Casimir inequalities for the spin-(1, ½) Heisenberg zigzag ladder with unequal legs

Each cell n ∈ ℤ has spins aₙ and bₙ of lengths 1 and ½ (ħ = 1), and

H = Σₙ [4 (aₙ·bₙ + bₙ·aₙ₊₁) + 2 aₙ·aₙ₊₁ + bₙ·bₙ₊₁].

Bound the ground-state energy per cell, e, in exact rationals by adding angular momenta.

Bounds and percentage ranges are rounded outwards (lower ends down, upper ends up), but a fraction's decimal after ≈ is rounded to the nearest. The gap and percentages come from the printed bounds.

Averaged over n, let x = ⟨aₙ·bₙ + bₙ·aₙ₊₁⟩/2, y = ⟨aₙ·aₙ₊₁⟩ and z = ⟨bₙ·bₙ₊₁⟩, so that e = 8x + 2y + z. A block here is two groups of spins, with one coupling inside each and one between them. The pairs in a group of total length A add up to [A(A + 1) − Σs(s + 1)]/2, and groups of lengths A ≥ B have a scalar product in [−B(A + 1), AB]. A block's lowest level, averaged over its images under the lattice's symmetries, is a linear inequality on the means, and a linear program combines these.

Single bonds give x ≥ −1, y ≥ −2 and z ≥ −3/4, so e ≥ −8 − 4 − 3/4 = −51/4 = −12.75.

Blocks of three spins:
- (a₁ + b₁ + a₂)² ≥ 3/4 (spin ½ or more) puts its three pairs' sum at or above (3/4 − 2×2 − 3/4)/2, so 2x + y ≥ −2 (the last optimum had −4).
- With a₁ + a₂ of length 0, 1 or 2, 4 b₁·(a₁ + a₂) + a₁·a₂ is at least 0 − 2 = −2, −4 − 1 = −5 or −6 + 1 = −5, so 8x + y ≥ −5 (was −10).
- With b₁ + b₂ of length 0 or 1, a₂·(b₁ + b₂) + 2 b₁·b₂ is at least 0 − 3/2 = −3/2 or −2 + 1/2 = −3/2, so x + z ≥ −3/4 (was −7/4).
Then e = (3/2)(2x + y) + (1/2)(8x + y) + (x + z) ≥ −3 − 5/2 − 3/4 = −25/4 = −6.25. An optimal point is x = −1/2, y = −1, z = −1/4.

Blocks of four spins:
- With b₁ + a₂ of length ½ or 3/2, 3 (a₁ + b₂)·(b₁ + a₂) + 5 b₁·a₂ is at least −15/4 − 5 = −35/4 or −45/4 + 5/2 = −35/4, so 11x + 3y + 3z ≥ −35/4 (was −37/4).
Then e = (11/18)(2x + y) + (7/18)(8x + y) + (1/3)(11x + 3y + 3z) ≥ −11/9 − 35/18 − 35/12 = −73/12 ≈ −6.0833. An optimal point is x = −1/2, y = −1, z = −1/12. Such blocks of five or six gain nothing in x, y and z alone.

Bring in the uncoupled p = ⟨aₙ·bₙ₊₁ + bₙ·aₙ₊₂⟩/2 and q = ⟨aₙ·aₙ₊₂⟩, which must cancel in the end:
- With a₁ + a₂ + b₂ of length ½, 3/2 or 5/2, 3 b₁·(a₁ + a₂ + b₂) + a₁·a₂ + a₁·b₂ + a₂·b₂ is at least −9/4 − 2 = −17/4, −15/4 − 1/2 = −17/4 or −21/4 + 2 = −13/4, so 7x + y + 3z + p ≥ −17/4.
- With a₁ + b₁ + b₂ + a₃ of length 0, 1, 2 or 3, 2 a₂·(a₁ + b₁ + b₂ + a₃) + a₁·b₁ + a₁·b₂ + a₁·a₃ + b₁·b₂ + b₁·a₃ + b₂·a₃ is at least 0 − 11/4 = −11/4, −4 − 7/4 = −23/4, −6 + 1/4 = −23/4 or −8 + 13/4 = −19/4, so 6x + 4y + z + 2p + q ≥ −23/4.
- With a₁ + b₁ and b₂ + a₃ of lengths (½, ½), (½, 3/2), (3/2, ½) or (3/2, 3/2), −3 (a₁ + b₁)·(b₂ + a₃) + a₁·b₁ + 3 b₂·a₃ is at least −3/4 − 1 − 3 = −19/4, −9/4 − 1 + 3/2 = −7/4, −9/4 + 1/2 − 3 = −19/4 or −27/4 + 1/2 + 3/2 = −19/4, so 4x − 3z − 6p − 3q ≥ −19/4.
- a₁·b₂ ≤ ½×1, so p ≤ 1/2.
Then e = (47/111)(8x + y) + (1/3)(7x + y + 3z + p) + (23/74)(6x + 4y + z + 2p + q) + (23/222)(4x − 3z − 6p − 3q) − (1/3)p ≥ −235/111 − 17/12 − 529/296 − 437/888 − 1/6 = −885/148 ≈ −5.9797. An optimal point is x = −19/37, y = −33/37, z = −13/148, p = 1/2, q = −1/74.

Bring in the uncoupled r = ⟨aₙ·bₙ₊₂ + bₙ·aₙ₊₃⟩/2 and t = ⟨aₙ·aₙ₊₃⟩, which must cancel in the end:
- With a₁ + b₂ + a₃ and b₁ + a₂ of lengths (½, ½), (½, 3/2), (3/2, ½), (3/2, 3/2), (5/2, ½) or (5/2, 3/2), 9 (b₁ + a₂)·(a₁ + b₂ + a₃) + 3 (a₁·b₂ + a₁·a₃ + b₂·a₃) + 19 b₁·a₂ is at least −127/4, −31/4, −127/4, −103/4, −115/4 or −127/4, so 40x + 18y + 9z + 12p + 3q ≥ −127/4.
- With a₁ + b₁ + a₂ + b₂ of length 0, 1, 2 or 3, −a₄·(a₁ + b₁ + a₂ + b₂) + a₁·b₁ + a₁·a₂ + a₁·b₂ + b₁·a₂ + b₁·b₂ + a₂·b₂ is at least 0 − 11/4 = −11/4, −1 − 7/4 = −11/4, −2 + 1/4 = −7/4 or −3 + 13/4 = 1/4, so 3x + y + z − q − r − t ≥ −11/4.
- With a₁ + b₁ + a₄ of length ½, 3/2 or 5/2, −5 b₂·(a₁ + b₁ + a₄) + a₁·b₁ + a₁·a₄ + b₁·a₄ is at least −5/4 − 2 = −13/4, −15/4 − 1/2 = −17/4 or −25/4 + 2 = −17/4, so x − 5z − 10p + r + t ≥ −17/4.
Then e = (351/1067)(8x + y) + (296/1067)(7x + y + 3z + p) + (232/3201)(40x + 18y + 9z + 12p + 3q) + (95/1067)(3x + y + z − q − r − t) + (137/3201)(4x − 3z − 6p − 3q) + (95/1067)(x − 5z − 10p + r + t) ≥ −1755/1067 − 1258/1067 − 7366/3201 − 95/388 − 2603/12804 − 1615/4268 = −25401/4268 ≈ −5.9515. An optimal point is x = −548/1067, y = −951/1067, z = −257/4268, p = 445/1067, q = 133/1067, r = −217/1067, t = 359/1067.

All two-group blocks of up to six among seven consecutive spins (ordered a₁, b₁, a₂, …), with 9 unknowns, give e ≥ −5.9091 from 6 inequalities, a separate certificate that is not printed. The uncoupled p, q, r and t were picked with hindsight, by trying subsets of the means in this program's certificate.

From above, take products of blocks in which two groups at full length are coupled to their least total spin. The projection theorem gives the moments, and a bond between blocks has their product. Periods of 1, 2, 3 and 4 cells were searched.
- Single spins, repeated every two cells: point a₁, b₂ up and b₁, a₂ down. Then x = (−2×1/2 + 2×1/2)/4 = 0, y = −1 and z = −1/4, so e ≤ −9/4 = −2.25.
- Pairs, repeated every two cells: couple a₁ with b₁ to total spin ½, pointing up, so that ⟨a₁·b₁⟩ = −1, ⟨aᶻ₁⟩ = 2/3 and ⟨bᶻ₁⟩ = −1/6; likewise a₂ with b₂, pointing down. Then x = (−2×1 + 2×1/9)/4 = −4/9, y = −4/9 and z = −1/36, so e ≤ −161/36 ≈ −4.4722.
- Up to four spins: nothing lower was found.

Numerically, locally translation-invariant density matrices on 9 spins certify e ≥ −5.131 (2 s for the best cluster tried), and a matrix-product state of bond dimension 32 certifies e ≤ −5.046 (1 s). The gap between the rational bounds −5.9091 (from all two-group blocks) and −161/36 is 1.437, about 28% of |e| ≈ 5.046. By the numerical bounds, the rational lower bound's own error is 54 to 61% of that gap.

The matrix-product state has x = −0.5054, y = −0.4918, z = −0.0198, p = 0.2463, q = −0.3453, r = 0.0164 and t = 0.1726 (uncertified). Its excess over −25401/4268 is the sum of each inequality's slack times its multiplier:

inequality | slack | multiplier | product
8x + y ≥ −5 | 0.4650 | 351/1067 | 0.1530
7x + y + 3z + p ≥ −17/4 | 0.4073 | 296/1067 | 0.1130
40x + 18y + 9z + 12p + 3q ≥ −127/4 | 4.4231 | 232/3201 | 0.3206
3x + y + z − q − r − t ≥ −11/4 | 0.8785 | 95/1067 | 0.0782
4x − 3z − 6p − 3q ≥ −19/4 | 2.3459 | 137/3201 | 0.1004
x − 5z − 10p + r + t ≥ −17/4 | 1.5696 | 95/1067 | 0.1397

These products, from the rounded means, add up to 0.9049.

With coupling J on the z bonds, e = 8x + 2y + Jz. Keep to coupled pairs. Other blocks then matter too:
- a₂·(a₁ + a₃) ≥ −1×(2 + 1), so y ≥ −3/2.
- b₂·(b₁ + b₃) ≥ −½×(1 + 1), so z ≥ −1/2.

J | optimal x, y, z | e ≥
0 to 24/13 | −1/2, −1, −1/12 | −6 − (1/12)J
24/13 to 8/3 | −17/32, −3/4, −7/32 | −23/4 − (7/32)J
8/3 to 16 | −1/4, −3/2, −1/2 | −5 − (1/2)J